Three bosons in a box with a barrier, in one dimension

Three bosons (ħ = m = 1) move in the continuum between hard walls at x = ±8, in the potential v(x) = 0.5χ[0.5, 1.5], where χ is 1 on its interval and 0 elsewhere. They have the Gaussian repulsion w(r) = 2 exp(−r²). E is the lowest level, and E′ the second level.

Bounds, including those on one-particle levels and Onsager's cost, are rounded outwards (lower ones down, upper ones up). Gaps come from the printed numbers.

The lowest one-particle levels are:
orbital | free wavenumber | energy to first order in v | certified at least
1 | (1/16)π | 0.019 + 0.060 | 0.049
2 | (1/8)π | 0.077 + 0.010 | 0.087
3 | (3/16)π | 0.173 + 0.043 | 0.209
4 | (1/4)π | 0.308 + 0.031 | 0.342
5 | (5/16)π | 0.482 + 0.021 | 0.503
Dropping w gives E ≥ 3 × 0.049 = 0.147.

Onsager: w is positive definite, so the three particles with countercharges 0.2, 0.3 and 0.3 at −5, −1 and 4.5 have energy ≥ 0, self-terms included. In place of their repulsion, v gains 0.2w(|x + 5|) + 0.3w(|x + 1|) + 0.3w(|x − 4.5|), at a cost of ½(3 + 0.2² + 0.3² + 0.3²)w(0) + 0.06w(4) + 0.09w(5.5) + 0.06w(9.5) ≤ 3.221. The new levels give E ≥ 3 × 0.238 − 3.221 = −2.507, worse than dropping w.

A preliminary trial state gives E ≤ 0.37. Bazley's inequality w ≥ P[P(w + c)⁻¹P]⁻¹P − c holds for any projection P and shift c > 0. If P keeps the orbital products with energy under the cutoff 0.37 + 3c, all others stay at or above 0.37, and a finite matrix gives the bound. Projected singly, the pairs in the orbitals (1,1,1), even or odd under exchange, would trade means for harmonic means:
pair | number | ⟨w⟩ | 1/⟨1/(w + 0.02)⟩ − 0.02
(1,1) even | 3 | 0.416 | 0.017
First order is about 0.147 + 3 × 0.416 ≈ 1.395. The cutoff 0.43 keeps seven states and gives 0.198. The best trial state's main configurations in the first eight orbitals have these uncertified weights.
orbitals | energy | in that matrix's lowest state | in the best trial state
(1,1,2) | 2 × 0.049 + 0.087 = 0.185 | 0.2634 | 0.3634
(1,1,1) | 3 × 0.049 = 0.147 | 0.7121 | 0.2131
(2,3,3) | 0.087 + 2 × 0.209 = 0.505 | left out | 0.1016
(1,2,2) | 0.049 + 2 × 0.087 = 0.223 | 0.0229 | 0.0744
(1,2,5) | 0.049 + 0.087 + 0.503 = 0.639 | left out | 0.0409
(2,2,3) | 2 × 0.087 + 0.209 = 0.383 | 0.0003 | 0.0342
(2,3,4) | 0.087 + 0.209 + 0.342 = 0.638 | left out | 0.0287
all others | – | 0.0013 | 0.1437

Rayleigh–Ritz gives upper bounds, and gaps are relative to w's effect, 0.220.
c | cutoff | states | lower | upper | gap | time
0.02 | 0.43 | 7 | 0.19 | 0.70 | 232% | 20 ms
0.1 | 0.67 | 17 | 0.29 | 0.44 | 68% | 30 ms
0.3 | 1.27 | 46 | 0.349 | 0.374 | 11% | 30 ms
0.7 | 2.47 | 129 | 0.3645 | 0.3678 | 1.5% | 30 ms
1.5 | 4.87 | 360 | 0.36673 | 0.36686 | 0.059% | 70 ms
3 | 9.37 | 953 | 0.366800 | 0.366843 | 0.020% | 0.44 s
At the fixed cutoff 4.87, c = 0.075 gives 0.36557, c = 0.75 gives 0.36664, c = 1.5 gives 0.36673 and c = 1.65 gives only the omitted states' 4.87 − 3 × 1.65 = −0.08. Altogether 0.366800 ≤ E ≤ 0.366843.

The same method encloses the other states.
state | bound without w | main orbitals and weight | lower | upper | minus E
second level | 0.185 | (1,2,2), 36% | 0.509260 | 0.509318 | [0.142417, 0.142518]
third level | 0.223 | (1,1,4), 30% | 0.631976 | 0.632037 | [0.265133, 0.265237]

Other repulsions give:
w | E | E′ − E
0.2 exp(−r²) | [0.22024, 0.22029] | [0.06242, 0.06253]
0.5 exp(−r²) | [0.27435, 0.27444] | [0.08532, 0.08556]
exp(−r²) | [0.32400, 0.32407] | [0.11272, 0.11292]
3 exp(−r²) | [0.38633, 0.38658] | [0.15611, 0.15675]